A moment bootstrap for the Hubbard model on the kagome lattice at n = 1

Spin-½ electrons move on an infinite two-dimensional lattice with sites A, B and C in each cell. Each cell's bonds, with the far end's cell offset in brackets, are A–B, A–C, B–C, B–A(1,0), C–A(0,1), B–C(1,−1). Each site has four bonds.

  H = −Σ_bonds t T_ij + Σ_sites U d_i,

with T_ij = Σ_σ (c†_iσ c_jσ + h.c.), n_i = n_i↑ + n_i↓ and d_i = n_i↑ n_i↓. Here t = 1 and U = 8. There is n = 1 electron per site, and e is the ground-state energy per site. Which families of operators raise the lower bound on e most?

Bounds on e are rounded outwards (lower ones down, upper ones up). Gaps and percentages come from the rounded bounds.

For any operators O_a, the matrix ⟨O_a† O_b⟩ is positive semidefinite. The expectation values (moments) of a ground state averaged over the symmetries of H obey this. So the least energy of all symmetric moments that do, and that have the given density, is a lower bound, which a sum of squares certifies. Sites are named by position, so B10 is site B of cell (1,0). The equation of motion
  [c↑(A11), H] = −[c↑(B01) + c↑(C10) + c↑(B11) + c↑(C11)] + 8 n↓(A11) c↑(A11)
suggests which O to try.

Positive density matrices on single bonds, kept throughout, give e ≥ −2.4722. At that optimum the amplitudes g = ⟨c†_i↑ c_j↑⟩ around a site have Σg² = 4 × 0.4472² ≈ 0.800, above Pauli's limit ⟨n↑⟩(1 − ⟨n↑⟩) = 0.500 × 0.500 ≈ 0.250. Operators are taken from windows: those of radius 0 to 2, counted in bonds, around the sites A00 B00 hold 2, 7 and 17 sites. Taking as O every c_i and c†_i in the largest window gives −1.5743. That optimum has Σg² = 4 × 0.223² ≈ 0.199. The site is empty, spin up, spin down or doubly occupied with probabilities 0.0263, 0.4737, 0.4737 and 0.0263, for which Cauchy–Schwarz allows 0.4737(√0.0263 + √0.0263)² ≈ 0.050, so no state has these moments. Adding b_iσ = (2n_i,−σ − 1)c_iσ gives −0.7644. With windows of radius 0, 1 and 2 this bound is −2.4722, −0.7904 and −0.7644.

Upper bounds come from trial states. Uncorrelated sites, filled at random so as to minimize just the on-site terms, have energy 0. A Hartree–Fock state (local spins up to 0.45, hardly any net spin) gives e ≤ −0.3680. Separate strips holding 8/9 of the bonds, in matrix-product states of bond dimension 120, give e ≤ −0.4186. A gap is the distance from a lower bound to −0.4186, relative to the energy 0.4186 gained over the uncorrelated sites.

Each round now tries every remaining family and keeps the best. One-site operators fill the window of radius 2, and the others that of radius 1, which has 9 bonds. Here a pair i, j is a bond; a triple i, j, k is any three connected sites; l is two bonds from i; ñ_i = n_i − 1; S is the spin. Adjoints and all spin components are included. The 3-site ρ is the density matrix of the sites A00 B00 C00, A01 B01 C10 and A00 B00 A10. A ground state also has ⟨[H, O]⟩ = 0, which is tried for number-conserving O of low degree whose equation needs no new moments. Trials above a size limit were skipped. Each entry is the rise of the rounded lower bound, in percent of the distance 0.3458 from −0.7644 to the upper bound, and 0 stands for anything under 0.05.
family | new moments at first | round 1 | round 2 | round 3 | round 4 | round 5 | round 6
{n_i, n_i², S_i, c†_i c_j} | 149 | 0.9 | 0 | 0 | 0 | 0 | 0
{c_i c_i, c_i c_j} | 53 | 0 | 0 | 0 | 0 | 0 | 0
ñ_i c_j | 105 | 13.9 | 1.2 | 0.3 | 0.3 | 0.3 | 0.5
S_i c_j | 132 | 44.1 | kept | kept | kept | kept | kept
c†_i c_j c_j | 106 | 2.0 | 0.3 | 0.4 | 0.4 | 0.5 | kept
S_i S_j | 29 | 0 | 0 | 0.3 | 0 | 0 | 0
{c†_i b_j, b†_i b_j} | 265 | 0 | 0 | 0 | 0 | 0 | 0
S_i b_j | 132 | 27.4 | 8.8 | kept | kept | kept | kept
c†_i c_j c_k | 793 | 6.9 | 2.2 | not tried | not tried | not tried | not tried
c_i c_j c_k | 150 | 0 | 0 | 0 | 0 | 0 | 0
S_i c_l | 175 | 2.6 | 2.8 | 2.6 | kept | kept | kept
3-site ρ | 114 | 3.6 | 0.1 | 1.8 | 1.0 | kept | kept
⟨[H, O]⟩ = 0 | 0 | 0 | 0 | 0 | 0 | 0 | 0
Once S_i b_j is in, the gain from 3-site ρ grows from 0.1% to 1.8%. Most of what S_i b_j offered in round 1 is also supplied by S_i c_j. Most of what ñ_i c_j offered in round 1 is also supplied by S_i c_j.

In the ladder each row adds to those above it. The last columns are some uncertified means at one optimum. Sums and limits use their unrounded values.
added | moments | largest matrix | seconds for this solve alone | lower bound | gap | d_i | T_ij | S_i·S_j | Σg² | its Cauchy–Schwarz limit
bonds only | 10 | 4 | <0.1 | −2.4722 | 491% | 0.138 | 1.789 | −0.543 | 0.800 | 0.200
c_i | 23 | 17 | <0.1 | −1.5743 | 276% | 0.026 | 0.892 | −0.711 | 0.199 | 0.050
b_i | 53 | 34 | <0.1 | −0.7644 | 83% | 0.061 | 0.626 | −0.495 | 0.098 | 0.107
S_i c_j | 185 | 52 | 0.1 | −0.6119 | 46% | 0.071 | 0.589 | −0.212 | 0.087 | 0.122
S_i b_j | 403 | 70 | 0.4 | −0.5816 | 39% | 0.074 | 0.588 | −0.209 | 0.086 | 0.126
S_i c_l | 705 | 86 | 1 | −0.5725 | 37% | 0.074 | 0.584 | −0.202 | 0.085 | 0.127
3-site ρ | 775 | 86 | 1 | −0.5691 | 36% | 0.075 | 0.584 | −0.198 | 0.085 | 0.127
c†_i c_j c_j | 993 | 104 | 1 | −0.5674 | 36% | 0.074 | 0.581 | −0.197 | 0.084 | 0.127
ñ_i c_j | 1261 | 122 | 2 | −0.5657 | 35% | 0.074 | 0.579 | −0.197 | 0.084 | 0.126
A spin with four neighbours has Σ_j S_i·S_j ≥ −1.5. In the row 'b_i', a site holds a spin with probability 0.878, which allows −1.317, yet the sum is −1.978. The later rows respect this to 0.01.

From the bound −0.5657 after round 6, leaving out c_i costs 0.1056; b_i costs 0.1053; S_i c_j costs 0.0487; S_i b_j costs 0.0237; S_i c_l costs 0.0056; 3-site ρ costs 0.0031; c†_i c_j c_j costs 0.0022; ñ_i c_j costs 0.0017.

The gap 0.1471 of the best bound splits among the terms of H by the difference of their uncertified means:
term | coefficient per site | mean in the bound | in the best trial state | part of the gap
d_i | 8 | 0.07399 | 0.04915 | −0.199
T_ij | −2 | 0.57881 | 0.40594 | 0.346

Result: −0.5657 ≤ e ≤ −0.4186, a gap of 35%. The best mean-field energy found, −0.3680, is too high by 0.0506 to 0.1977.